Bottom of the lowest band, from local energies, in a base-centred orthorhombic lattice with space group Cccm

A particle in the infinite continuum has H = −∇² + V, where

V = C₁ + 1.5 C₂
C₁ = cos x cos y
C₂ = sin x sin y cos z

The coordinates are the phases bᵢ·r of the conventional cell's reciprocal basis, so ∇² = ∂x² + 1.5∂y² + 0.5∂z², with energies in units of ħ²b₁²/2m. Reciprocal vectors G = (h, j, l) have integer entries with h + j even, and |G|² = h² + 1.5j² + 0.5l². Bound the least energy E₀, which is measured from V's mean.

Bounds are rounded outwards (lower ones down, upper ones up). Percentages come from the printed numbers.

Term by term V ≥ −(1×1 + 1.5×1) = −2.5, and subdividing the cell proves V ≥ v = −1.51. To improve on E₀ ≥ −1.51, write H = (∇ + ∇S)†·(∇ + ∇S) + ε, with S real and periodic. Here ε = V + ∇²S − |∇S|² is the local energy of exp(−S). The first term is nonnegative and annihilates exp(−S), so min ε ≤ E₀ ≤ max ε (Barta).

Build S from C₁ and C₂. Each symmetrized wave C below has −∇²C = tC, so its coefficient in ∇Cᵢ·∇Cⱼ is that in CᵢCⱼ times (tᵢ + tⱼ − t)/2.

wave | t | size at most
C₁ | 2.5 | 1
C₂ | 3 | 1
C₃ = cos 2z | 2 | 1
C₄ = cos 2x | 4 | 1
C₅ = cos 2x cos 2z | 6 | 1
C₆ = cos 2y | 6 | 1
C₇ = cos 2y cos 2z | 8 | 1
C₈ = cos 2x cos 2y | 10 | 1
C₉ = sin 2x sin 2y cos z | 10.5 | 1
C₁₀ = cos 2x cos 2y cos 2z | 12 | 1

C₁² = 1/4 + (1/4) C₄ + (1/4) C₆ + (1/4) C₈, so |∇C₁|² = 5/8 + (1/8) C₄ − (1/8) C₆ − (5/8) C₈
C₁C₂ = (1/4) C₉, so ∇C₁·∇C₂ = −(5/8) C₉
C₂² = 1/8 + (1/8) C₃ − (1/8) C₄ − (1/8) C₅ − (1/8) C₆ − (1/8) C₇ + (1/8) C₈ + (1/8) C₁₀, so |∇C₂|² = 3/8 + (1/4) C₃ − (1/8) C₄ + (1/8) C₇ − (1/4) C₈ − (3/8) C₁₀

For S = s₁C₁ + s₂C₂, ε has mean −0.625 s₁² − 0.375 s₂², and its terms include C₁ times 1 − 2.5 s₁ and C₂ times 1.5 − 3 s₂.

The coefficients 0.4 and 0.5 would make ∇²S cancel V. Taking just that, S = 0.4 C₁ + 0.5 C₂ gives
ε = −0.19375 − 0.0625 C₃ + 0.01125 C₄ + 0.02 C₆ − 0.03125 C₇ + 0.1625 C₈ + 0.25 C₉ + 0.09375 C₁₀.
The waves add up to at most 0.6313 in size, so E₀ ≥ −0.826.

Tuned for the true minimum, S = 0.28 C₁ + 0.4 C₂ gives
ε = −0.109 + 0.3 C₁ + 0.3 C₂ − 0.04 C₃ + 0.0102 C₄ + 0.0098 C₆ − 0.02 C₇ + 0.089 C₈ + 0.14 C₉ + 0.06 C₁₀.
Subdivision proves −0.394 ≤ ε ≤ 0.31 everywhere.

Since min ε is concave in S, it can be maximized numerically, and then proved by subdivision. The listed waves join S in order of their terms' sizes in the last ε above. The shortfall is measured from the upper end of −0.18558 ≤ E₀ ≤ −0.18557, which Ritz's method and a Schur complement give in 647 fully symmetric functions (the ground state is positive, so it has that symmetry).

waves in S | rounded coefficients of C₁, C₂ | E₀ ≥ | relative shortfall | time
C₁ and C₂ | 0.28, 0.40 | −0.394 | 112% | 89 ms
+ C₈, C₉ | 0.34, 0.46 | −0.290 | 56% | 0.3 s
+ C₃, C₇, C₁₀ | 0.36, 0.47 | −0.226 | 22% | 1.6 s
+ C₄, C₅, C₆ | 0.37, 0.47 | −0.217 | 17% | 0.4 s
+ 10 more from the previous row's ε | 0.38, 0.49 | −0.1909 | 2.9% | 0.6 s
+ 20 more from the previous row's ε | 0.39, 0.49 | −0.1867 | 0.61% | 1.4 s

Add one wave to C₁ and C₂ and optimize again, for six of the eight others. C₃ with a rounded coefficient of −0.049 gives E₀ ≥ −0.314 (removing 38% of the shortfall), C₄ with 0.0043 gives −0.376 (8.6%), C₇ with −0.0023 gives −0.376 (8.6%), C₈ with 0.0035 gives −0.374 (9.6%) and C₁₀ with 0.0027 gives −0.375 (9.1%). C₉ removes little or nothing.

Second-order perturbation theory gives −1²×(1/4)/2.5 − 1.5²×(1/8)/3 ≈ −0.1938, which is provably too low, by about 4.4% of |E₀|.